Cutting planes from counting electrons and coupling spins: 9 electrons in 7 orbitals of the aminoxyl radical

The aminoxyl radical (H₂NO, SMILES N[O]). Its heavy atoms lie in the xy plane. Bond lengths in Å: N–O 1.28. We keep 9 electrons in 7 localized ROHF/6-31G orbitals of the doublet, and freeze the other 8. Filled in the mean field: 1 = σ(N–O), 2 = s(O), 3 = π(N–O), 4 = pz(O). Half filled: 5 = π*(N–O). Empty: 6 = σ*(N–O), 7 = outer pz(O). Outer orbitals lie beyond the valence shells.

H = Σ h_pq E_pq + ½ Σ (pq|rs)(E_pq E_rs − δ_qr E_ps), where E_pq = a_p†a_q + b_p†b_q, and a and b annihilate up and down electrons. Our bounds are for this finite model, defined by these rounded integrals, with h_pq = h_qp, (pq|rs) = (qp|rs) = (rs|pq) and all others zero. Repulsion integrals under 15 were replaced by their mean field. All energies are in millihartree.
h11 = −5900, h22 = −5683, h33 = −4256, h44 = −5332, h55 = −4965, h66 = −4680, h77 = −3487, h12 = −418, h13 = 31, h15 = 22, h16 = 641, h23 = 25, h25 = 1, h26 = 145, h35 = 712, h36 = −132, h47 = 1102, h56 = 3
(11|11) = 835, (11|22) = 557, (11|33) = 569, (11|44) = 619, (11|55) = 602, (11|66) = 763, (11|77) = 521, (22|22) = 859, (22|33) = 401, (22|44) = 746, (22|55) = 676, (22|66) = 580, (22|77) = 612, (33|33) = 575, (33|44) = 423, (33|55) = 481, (33|66) = 561, (33|77) = 381, (44|44) = 783, (44|55) = 643, (44|66) = 610, (44|77) = 639, (55|55) = 663, (55|66) = 603, (55|77) = 541, (66|66) = 751, (66|77) = 520, (77|77) = 566
(12|12) = 29, (13|13) = 51, (14|14) = 44, (15|15) = 29, (16|16) = 206, (23|23) = 25, (24|24) = 133, (25|25) = 115, (26|26) = 58, (27|27) = 36, (35|35) = 133, (36|36) = 31, (45|45) = 32, (46|46) = 31, (47|47) = 149, (56|56) = 34, (67|67) = 19
(11|12) = 45, (11|16) = −29, (11|26) = −81, (11|35) = −37, (11|36) = 19, (11|47) = −138, (22|16) = −176, (22|26) = 64, (22|35) = −178, (22|36) = 22, (22|47) = −193, (33|16) = 67, (33|26) = −51, (33|35) = 67, (33|47) = −56, (44|12) = 37, (44|13) = −16, (44|16) = −170, (44|35) = −150, (44|36) = 23, (44|47) = −205, (55|12) = 28, (55|16) = −114, (55|26) = −16, (55|35) = −118, (55|36) = 17, (55|47) = −160, (66|12) = 26, (66|16) = −25, (66|26) = −60, (66|35) = −29, (66|47) = −150, (77|12) = 24, (77|16) = −123, (77|35) = −110, (77|36) = 17, (77|47) = −142
(12|16) = −31, (12|26) = −33, (12|35) = −17, (12|47) = −17, (13|16) = 15, (13|25) = −31, (13|35) = 17, (13|36) = 18, (13|56) = 32, (14|24) = 44, (14|46) = −32, (14|67) = 23, (15|23) = −16, (15|25) = 28, (15|36) = 18, (15|56) = −21, (16|26) = −16, (16|35) = 125, (16|36) = −15, (16|47) = 91, (17|46) = 15, (23|25) = −52, (24|27) = −37, (24|46) = −27, (24|67) = 27, (25|56) = −26, (26|35) = −18, (34|45) = −16, (35|47) = 64, (46|67) = −21

How far can a lower bound on the energy E of the lowest doublet be raised by linear inequalities that can be derived by hand, with no new matrix conditions? The variational 2-RDM (two-electron reduced density matrix) lower bound, or bootstrap, is a semidefinite program. Its unknowns are the one- and two-body moments (expectation values), and it minimizes ⟨H⟩ under conditions that the true state meets. The moments that it finds, the minimizer, need not be those of any state. They can be taken real, and averaged over spin rotations and the changes of orbitals' signs that leave H unchanged. For an open shell, averaging over rotations makes the program smaller but the bound weaker. We start with the sum rules ⟨N⟩ = 9, ⟨E_pq N⟩ = 9⟨E_pq⟩ and ⟨S²⟩ = ¾, and with ⟨O†O⟩ ≥ 0 for every O that removes two electrons (the P condition), adds two (Q) or moves one (G). At each step we try several further conditions, and keep the cheapest that gains at least three quarters as much as the best.

For orbital 1, say, n1 = E11, m1 = 2 − n1, S1 is its spin, and z1, s1 and d1 project on zero, single and double occupation. A configuration lists the number of electrons in each orbital. The upper bound comes from a trial state, here the lowest doublet eigenvector, at −27124.157. Its main configurations, with their weights rounded down, are 2222100 96.2%, 1212210 1.0%, 2212200 0.79%, 0222120 0.61%, 2220102 0.29%, 1221111 0.24%. Numbers are computed in floating point unless they are called proved. Proved bounds are rounded outwards. Unproved energies and gains can be off by 1 in their last digit, as we round them so that they add up. Working uses the printed numbers, an expectation value given without working uses the unrounded moments, and a 0 may be a small number rounded.

Step 1. P, Q and G give −27130.266, which leaves a gap of 6.109. We show a few of the moments, rounded, in units of 10⁻⁴. We mostly pick ones that differ a lot from the trial state's, or that a test below depends on.
moment | meaning | trial state | minimizer
d7 | outer pz(O) doubly occupied | 32 | 51
s5 | π*(N–O) singly occupied | 9777 | 9699
m4n7 | holes in pz(O) times electrons in outer pz(O) | 170 | 222
n6n7 | electrons in σ*(N–O) times electrons in outer pz(O) | 30 | 139
S1·S5 | spin correlation of σ(N–O) and π*(N–O) | 1 | 32
S4·S7 | spin correlation of pz(O) and outer pz(O) | −33 | −35
E74² | a pair from pz(O) to outer pz(O) | −1103 | −1274
Against the trial state, the minimizer changes the terms of H that move no electrons by +7.83. Among the others, it saves most on moving a pair from pz(O) to outer pz(O) (−2.55), then two electrons from σ(N–O) and π(N–O) to π*(N–O) and σ*(N–O) (−2.34), then a pair from σ(N–O) to σ*(N–O) (−1.89).

To find the numbered tests, we scan thousands of simple inequalities at the minimizer, and pick a few that it breaks, favouring short ones with a large estimated gain. For contrast, we sometimes add one that it meets.

(1) An odd number of electrons in pz(O), σ*(N–O) and outer pz(O) leaves a net spin. With Y = m4 + n6 − n7 − 1 and T = S4 − S6 + S7, Y + 2Tz is odd, so its square is at least 1, and averaging over rotations gives 3Y² + 4T² ≥ 3.
⟨Y²⟩ = ⟨1 − m4 − n6 + 3 n7 + 2 z4 + 2 d6 + 2 d7 + 2 m4n6 − 2 m4n7 − 2 n6n7⟩ = 10000 − 170 − 344 + 3(135) + 2(49) + 2(110) + 2(51) + 2(66) − 2(222) − 2(139) = 9721
⟨T²⟩ = ⟨¾ s4 + ¾ s6 + ¾ s7 − 2 S4·S6 + 2 S4·S7 − 2 S6·S7⟩ = ¾(72) + ¾(124) + ¾(34) − 2(8) + 2(−35) − 2(−17) = 120.5
⟨3Y² + 4T² − 3⟩ = 3(9721) + 4(120.5) − 30000 = −355, which is impossible. The trial state gives 136. Mixing in 355/491 ≈ 72% of the trial state would repair it, so alone it can close at most that much of the gap.

(2) The spin of pz(O) can couple to outer pz(O) only while that holds one electron, and S4·S7 is −¾ in a singlet and ¼ in a triplet. So S4·S7 ≥ −¾ s7.
⟨¾ s7 + S4·S7⟩ = ¾(34) + (−35) = −9.5, which is impossible. The trial state gives 1.9. So alone it can close at most 9.5/11.4 ≈ 83% of the gap.

(3) W = S4·S7 − S1·S7 vanishes unless outer pz(O) has an unpaired electron. If only orbital 4 has one too, W ≥ −¾, and if only 1 has, W ≥ −¼. If both have, W is 0 in the quartet and ±½√3 in the doublets. So, rounding down, W ≥ −⅞ s7.
⟨⅞ s7 + S4·S7 − S1·S7⟩ = ⅞(34) + (−35) − 17 = −22.25, which is impossible. The trial state gives 3.2.

A triangle inequality says that the probabilities of an occupation pattern on three spin orbitals and of its opposite have a nonnegative sum.
A condition's cost is its number of Lagrange multipliers: one for an equation or inequality, and r(r + 1)/2 for each spin block with r rows, which makes 3724 for P, Q and G. Its gain is the rise in the bound when we add it and solve again.
condition | cost | gain
(1) alone | 1 | 0.298
(2) alone | 1 | 0.222
(3) alone | 1 | 0.356
(1), (2) and (3) | 3 | 0.536
(2) for every choice of orbitals | 42 | 0.222
(1) for every choice of orbitals | 105 | 0.298
(3) for every choice of orbitals | 210 | 0.395
all triangle inequalities | 728 | 1.024
We keep all triangle inequalities, and the gap falls to 5.085.

Step 2.
moment | meaning | trial state | minimizer
d7 | outer pz(O) doubly occupied | 32 | 44
m1n6 | holes in σ(N–O) times electrons in σ*(N–O) | 397 | 466
S1·S5 | spin correlation of σ(N–O) and π*(N–O) | 1 | 35
S4·S6 | spin correlation of pz(O) and σ*(N–O) | 5 | 22
E61² | a pair from σ(N–O) to σ*(N–O) | −1547 | −1653

(4) An odd number of electrons in s(O), pz(O) and σ*(N–O) leaves a net spin. With Y = 2 m1 + m2 + m4 − n6 − 1 and T = S2 − S4 + S6, Y + 2Tz is odd, so 3Y² + 4T² ≥ 3.
⟨Y²⟩ = ⟨1 − m2 − m4 + 3 n6 + 8 z1 + 2 z2 + 2 z4 + 2 d6 + 4 m1m2 + 4 m1m4 − 4 m1n6 + 2 m2m4 − 2 m2n6 − 2 m4n6⟩ = 10000 − 58 − 135 + 3(357) + 8(72) + 2(15) + 2(44) + 2(117) + 4(11) + 4(51) − 4(466) + 2(15) − 2(90) − 2(120) = 9800
⟨T²⟩ = ⟨¾ s2 + ¾ s4 + ¾ s6 − 2 S2·S4 + 2 S2·S6 − 2 S4·S6⟩ = ¾(28) + ¾(48) + ¾(124) − 2(1) + 2(−15) − 2(22) = 74
⟨3Y² + 4T² − 3⟩ = 3(9800) + 4(74) − 30000 = −304, which is impossible. The trial state gives 285. So alone it can close at most 304/589 ≈ 52% of the gap.

(5) The spin of σ*(N–O) can couple to pz(O) only while that holds one electron. So S4·S6 ≤ ¼ s4.
⟨¼ s4 − S4·S6⟩ = ¼(48) − 22 = −10, which is impossible. The trial state gives 7.2. So alone it can close at most 10/17.2 ≈ 58% of the gap.

(6) The spin of outer pz(O) can't pair fully with pz(O) and σ*(N–O) at once. They have spin j ≤ 1, and its product with a spin ½ is at least −(j + 1)/2. So S7·(S4 + S6) ≥ −s7.
⟨s7 + S4·S7 + S6·S7⟩ = 44 + (−32) + (−22) = −10, which is impossible. The trial state gives 7.2. So alone it can close at most 10/17.2 ≈ 58% of the gap.

(7) An orbital that is empty or doubly occupied acts as a spin ½ (Anderson's pseudospin), which adding a pair flips. W = ¼[(n2 − 1)(n3 − 1) + (E23² + E32²)] is a product of the pseudospins of s(O) and π(N–O). It is ¼ or −¾ if neither is singly occupied, and otherwise 0. So W ≤ ¼(1 − s3).
⟨¼(1 − s3) − W⟩ = ⟨¼ m2 + ½ z3 − ¼ m2m3 − ½ E32²⟩ = ¼(58) + ½(8) − ¼(34) − ½(16) = 2, so it holds. The trial state gives 4.

condition | cost | gain
(4) alone | 1 | 0.048
(5) alone | 1 | 0.084
(6) alone | 1 | 0.053
(1), (2) and (3) | 3 | 0.051
(5) for every choice of orbitals | 42 | 0.088
(7) for every choice of orbitals | 42 | 0.000
(6) for every choice of orbitals | 105 | 0.053
(3) for every choice of orbitals | 210 | 0.114
The last addition has cut the gain of (1), (2) and (3) from 0.536 to 0.051. We keep (5) for every choice of orbitals, and the gap falls to 4.997.

Step 3.
moment | meaning | trial state | minimizer
d6 | σ*(N–O) doubly occupied | 85 | 116
m1n6 | holes in σ(N–O) times electrons in σ*(N–O) | 397 | 462
S1·S3 | spin correlation of σ(N–O) and π(N–O) | −19 | −44
S1·S5 | spin correlation of σ(N–O) and π*(N–O) | 1 | 34
E61² | a pair from σ(N–O) to σ*(N–O) | −1547 | −1649

(8) W = 3 S1·S6 − 5 S3·S6 vanishes unless σ*(N–O) has an unpaired electron. If only orbital 1 has one too, W ≥ −9/4, and if only 3 has, W ≥ −5/4. If both have, W is −½ in the quartet and −3 or 4 in the doublets. So W ≥ −3 s6.
⟨3 s6 + 3 S1·S6 − 5 S3·S6⟩ = 3(124) + 3(−86) − 5(31) = −41, which is impossible. The trial state gives 110. So alone it can close at most 41/151 ≈ 27% of the gap.

(9) An odd number of electrons in σ(N–O), s(O), π(N–O) and σ*(N–O) leaves a net spin. With Y = m1 + m2 + m3 − n6 − 1 and T = S1 + S2 + S3 + S6, Y + 2Tz is odd, so 3Y² + 4T² ≥ 3.
⟨Y²⟩ = ⟨1 − m1 − m2 − m3 + 3 n6 + 2 z1 + 2 z2 + 2 z3 + 2 d6 + 2 m1m2 + 2 m1m3 − 2 m1n6 + 2 m2m3 − 2 m2n6 − 2 m3n6⟩ = 10000 − 291 − 57 − 254 + 3(356) + 2(71) + 2(15) + 2(8) + 2(116) + 2(11) + 2(128) − 2(462) + 2(35) − 2(90) − 2(186) = 9758
⟨T²⟩ = ⟨¾ s1 + ¾ s2 + ¾ s3 + ¾ s6 + 2 S1·S2 + 2 S1·S3 + 2 S1·S6 + 2 S2·S3 + 2 S2·S6 + 2 S3·S6⟩ = ¾(148) + ¾(28) + ¾(238) + ¾(124) + 2(−4) + 2(−44) + 2(−86) + 2(−8) + 2(−15) + 2(31) = 151.5
⟨3Y² + 4T² − 3⟩ = 3(9758) + 4(151.5) − 30000 = −120, which is impossible. The trial state gives 167. So alone it can close at most 120/287 ≈ 42% of the gap.

condition | cost | gain
(8) alone | 1 | 0.027
(9) alone | 1 | 0.058
(6) alone | 1 | 0.001
(8) for every choice of orbitals | 210 | 0.066
(3) for every choice of orbitals | 210 | 0.042
We keep (9) alone, and the gap falls to 4.939.

Step 4.
moment | meaning | trial state | minimizer
d7 | outer pz(O) doubly occupied | 32 | 41
S1·S3 | spin correlation of σ(N–O) and π(N–O) | −19 | −41
S1·S5 | spin correlation of σ(N–O) and π*(N–O) | 1 | 29
S6·S7 | spin correlation of σ*(N–O) and outer pz(O) | −6 | −17
E61² | a pair from σ(N–O) to σ*(N–O) | −1547 | −1640
Against the trial state, the minimizer changes the terms of H that move no electrons by +7.03. Among the others, it saves most on moving a pair from σ(N–O) to σ*(N–O) (−1.92), then two electrons from σ(N–O) and π(N–O) to π*(N–O) and σ*(N–O) (−1.88), then an electron from σ(N–O) to σ*(N–O) (−1.38).

(10) Let T = S1 + S2 + S6, the spin of σ(N–O), s(O) and σ*(N–O), and X = s1 − s2 − s6. If just 1 is singly occupied, X = 1 and a spin is left over, so T² ≥ ¾. Otherwise X ≤ 0. So T² ≥ ¾X.
⟨T² − ¾X⟩ = ⟨(3/2) s2 + (3/2) s6 + 2 S1·S2 + 2 S1·S6 + 2 S2·S6⟩ = (3/2)(28) + (3/2)(131) + 2(−4) + 2(−87) + 2(−16) = 24.5, so it holds. The trial state gives 68.

(11) W = 8 S4·S7 + 3 S6·S7 vanishes unless outer pz(O) has an unpaired electron. If only orbital 4 has one too, W ≥ −6, and if only 6 has, W ≥ −9/4. If both have, W is 11/4 in the quartet and −25/4 or ¾ in the doublets. So W ≥ −(25/4) s7.
⟨(25/4) s7 + 8 S4·S7 + 3 S6·S7⟩ = (25/4)(46) + 8(−34) + 3(−17) = −35.5, which is impossible. The trial state gives 7.5. So alone it can close at most 35.5/43 ≈ 83% of the gap.

condition | cost | gain
(11) alone | 1 | 0.031
(10) for every choice of orbitals | 105 | 0.000
(11) for every choice of orbitals | 210 | 0.031
(8) for every choice of orbitals | 210 | 0.050
(3) for every choice of orbitals | 210 | 0.034
We keep (8) for every choice of orbitals, and the gap falls to 4.889.

One more scan finds no promising inequality that differs much from the earlier tests, so we stop.

Erdahl's T1 condition is ⟨O†O + OO†⟩ ≥ 0 for any sum O of products of three annihilators. The three-body terms cancel. T2 is like T1, but for products of a creator followed by two annihilators. T2′ extends T2 by letting each of its two squares add its own single annihilators, on any of the same orbitals, to O.
These four additions cost 981, and close 20% of the gap. Leaving out each addition in turn would lose 0.794, 0.000, 0.042 and 0.050. So (5) for every choice of orbitals could now be dropped. For comparison, P, Q and G would leave 3.697 with all of T1 at a cost of 6958, or 0.332 with all of T2′ at a cost of 74781. On top of all of T2′, our inequalities would add next to nothing.

For the member of the multiplet with Sz = S, which S₊ annihilates, instead of the average over rotations, P, Q and G alone would cost 10675 and leave an energy gap of 3.047.

For the conditions that we kept, the Lagrange multipliers write H as a constant plus terms with nonnegative expectation values (a sum-of-squares certificate, too long to print). Rounding them and the trial state, checking in exact arithmetic and rounding the result outwards proves −27129.046 ≤ E ≤ −27124.156.
Evaluating the certificate in the trial state shows where the remaining gap is, rounded so as to add up: 0.241 in P, 1.384 in Q, 2.808 in G, 0.197 in all triangle inequalities, 0.002 in (5) for every choice of orbitals, 0.125 in (9) and 0.132 in (8) for every choice of orbitals.